The one-dimensional soft-Coulomb model of [H–Be–H]³⁺

Three electrons on a continuous line repel by w(r) = 1/√(r² + 1), in atomic units. Fixed nuclei of charges 1, 4 and 1 at x = −3, 0 and 3 attract each with v(x) = −1/√((x + 3)² + 1) − 4/√(x² + 1) − 1/√((x − 3)² + 1). E is the lowest doublet, and E′ the lowest quartet. Nuclear repulsion is not included.

Bounds, including those on v and orbital energies, are rounded outwards (lower ones down, upper ones up). Gaps come from the printed numbers.

Cutting the line at ±9 with Neumann conditions can only lower E, and v ≥ −0.690 outside. With one, two or three electrons out there, their repulsion dropped and the rest bounded as below, the energy is at least −6.939 − 0.690 = −7.629, −3.867 − 2 × 0.690 = −5.247 or −3 × 0.690 = −2.070. So a lower bound for |x| < 9 holds on the whole line, up to −7.629.

At the nuclei, v(0) = −1/√10 − 4 − 1/√10 = −4.632 and v(3) = −1/√37 − 4/√10 − 1 = −2.429. Inside the cuts, orbitals 1 to 5 have energies of at least −3.867, −2.759, −2.256, −1.892, −1.486. Dropping w gives E ≥ −2 × 3.867 − 2.759 = −10.493.

A preliminary trial state gives E ≤ −8.61. Bazley's inequality w ≥ P[P(w + c)⁻¹P]⁻¹P − c holds for any projection P and shift c > 0. If P keeps the orbital products with energy under the cutoff −8.61 + 3c, all others stay at or above −8.61, and a finite matrix gives the bound. Projected singly, the pairs in the orbitals (1,1,2), even or odd under exchange, would trade means for harmonic means:
pair | number | ⟨w⟩ | 1/⟨1/(w + 0.15)⟩ − 0.15
(1,1) even | 1 | 0.808 | 0.771
(1,2) odd | 1.5 | 0.630 − 0.085 ≈ 0.545 | 0.505
(1,2) even | 0.5 | 0.630 + 0.085 ≈ 0.715 | 0.652
First order is about −10.493 + 0.808 + 1.5 × 0.545 + 0.5 × 0.715 ≈ −8.510. The cutoff −8.16 keeps 15 doublets and gives −8.643. The best trial state's main configurations in the first eight orbitals have these uncertified weights.
orbitals | energy | in that matrix's lowest state | in the best trial state
(1,1,2) | −2 × 3.867 − 2.759 = −10.493 | 0.8799 | 0.8699
(1,1,4) | −2 × 3.867 − 1.892 = −9.626 | 0.1019 | 0.1061
(1,2,3) | −3.867 − 2.759 − 2.256 = −8.882 | 0.0180 | 0.0220
(1,2,5) | −3.867 − 2.759 − 1.486 = −8.112 | left out | 0.0008
(2,2,4) | −2 × 2.759 − 1.892 = −7.410 | left out | 0.0004
all others | – | 0.0002 | 0.0008

Rayleigh–Ritz with walls at ±9 gives upper bounds, and gaps are relative to w's effect, 1.87.
c | cutoff | Neumann states | lower | upper | gap
0.15 | −8.16 | 15 | −8.643 | −8.614 | 1.6%
0.5 | −7.11 | 40 | −8.6254 | −8.6181 | 0.39%
1 | −5.61 | 132 | −8.6212 | −8.6190 | 0.12%
2 | −2.61 | 641 | −8.61978 | −8.61944 | 0.018%
3 | 0.39 | 1585 | −8.619591 | −8.619508 | 0.0044%
So −8.619591 ≤ E ≤ −8.619508. Removing electrons in turn (the least spin is lowest, by Lieb–Mattis) leaves [H–Be–H]⁴⁺ in [−6.93857, −6.93855], costing 1.680938 to 1.681041, then [H–Be–H]⁵⁺ in [−3.86628, −3.86627], costing 3.07227 to 3.07230.

The same method encloses the other state.
state | bound without w (inside the cuts) | main orbitals and weight | lower | upper | minus E
lowest quartet | −8.882 | (1,2,3), 89% | −7.614405 | −7.614350 | [1.005103, 1.005241]

Moving the three nuclei gives:
spacings | nuclear repulsion | that plus E | E′ − E
2, 2 | 8w(2) + w(4) = 3.8202 | [−5.63617, −5.63581] | [1.19287, 1.19358]
2.5, 2.5 | 8w(2.5) + w(5) = 3.1672 | [−5.82713, −5.82679] | [1.06323, 1.06384]
3, 3 | 8w(3) + w(6) = 2.6942211 | [−5.925370, −5.925286] | [1.005103, 1.005241]
3.5, 3.5 | 8w(3.5) + w(7) = 2.3392 | [−5.98157, −5.98077] | [0.99108, 0.99209]
4.5, 4.5 | 8w(4.5) + w(9) = 1.8459 | [−6.04038, −6.03955] | [1.01313, 1.01446]
The total falls at each step outwards.